Onsager's bound for 66 ions in a round harmonic trap

66 classical point ions move in three dimensions: 40 of kind A (charge q = 1, stiffness s = 1), 4 of kind B (charge q = 2, stiffness s = 2), 12 of kind C (charge q = 1, stiffness s = 6) and 10 of kind D (charge q = 1, stiffness s = 8). A pair at distance r has the energy qq′/r, and the trap gives each particle qsρ²/2, where ρ is its distance from the centre. A charge 10 of the same sign is fixed at the centre. Enclose the lowest energy E₀.

Bounds are rounded outwards (lower ones down, upper ones up). Percentage gaps come from the printed bounds.

Onsager's idea is to smear each charge over a ball of radius a. By Newton's theorem that can only lower the repulsions, and it adds the self-energy 3q²/(5a). The result is a charged fluid, whose energy is convex in its density, so it can't lie below the fluid's equilibrium.

The fluid. A layer that encloses the charge y balances at ρ³ = y/s, and adds (3/2)(sy²)^(1/3) per unit charge, whose integral is 0.9(sy⁵)^(1/3). Stiffer kinds lie inside, with empty gaps between them.
kind | y | ρ | energy
D | 10 to 20 | 1.077 to 1.357 | 181.70
C | 20 to 32 | 1.494 to 1.747 | 286.49
B | 32 to 40 | 2.52 to 2.714 | 164.76
A | 40 to 80 | 3.42 to 4.309 | 915.72
The total is 1548.67.

Smearing also raises a particle's trap energy by (3/10)qsa². The two costs are least at a³ = q/s, when the ball has the fluid's density, and then total 0.9q²/a. The table uses the unrounded a.
kind | a | cost each | cost in all
A | 1 | 0.9 | 36.00
B | 1 | 3.6 | 14.40
C | 0.5503 | 1.63541 | 19.62
D | 0.5 | 1.8 | 18.00
Subtracting 88.02 gives E₀ ≥ 1460.6.

The best of 300 numerical descents gives 1460.6 ≤ E₀ ≤ 1476.1. Its particles lie at these ρ:
kind | fluid | crystal | 2a | median distance to the nearest particle of any kind
A | 3.42–4.31 | 40 at 3.78–3.86 | 2.00 | 2.04
B | 2.52–2.71 | 4 at 2.61–2.62 | 2.00 | 1.63
C | 1.49–1.75 | 12 at 1.51–1.53 | 1.10 | 1.04
D | 1.08–1.36 | 10 at 1.25–1.27 | 1.00 | 1.04

Overlapping balls account for under 0.1% of the gap (uncertified, from unrounded values): 1 AA pair within 2.00, the closest at 2.00 (under 0.1%); 8 CC pairs within 1.10, the closest at 1.06 (under 0.1%) and 9 CD pairs within 1.05, the closest at 1.02 (under 0.1%). The rest is the smeared crystal's energy above the fluid's. Relative to the correlation energy, 72.57, by which the crystal undercuts the 1548.67 of the fluid, the gap is 21%. Other shapes, each at its best size, do no better:
smearing | lower bound | gap
hollow spheres | 1456.2 | 27%
Gaussian clouds | 1457.6 | 25%
balls of one radius, 0.721 | 1451.3 | 34%

By the virial theorem the trap holds a third of E₀, so in any ground state its energy is between 486.8 and 492.1.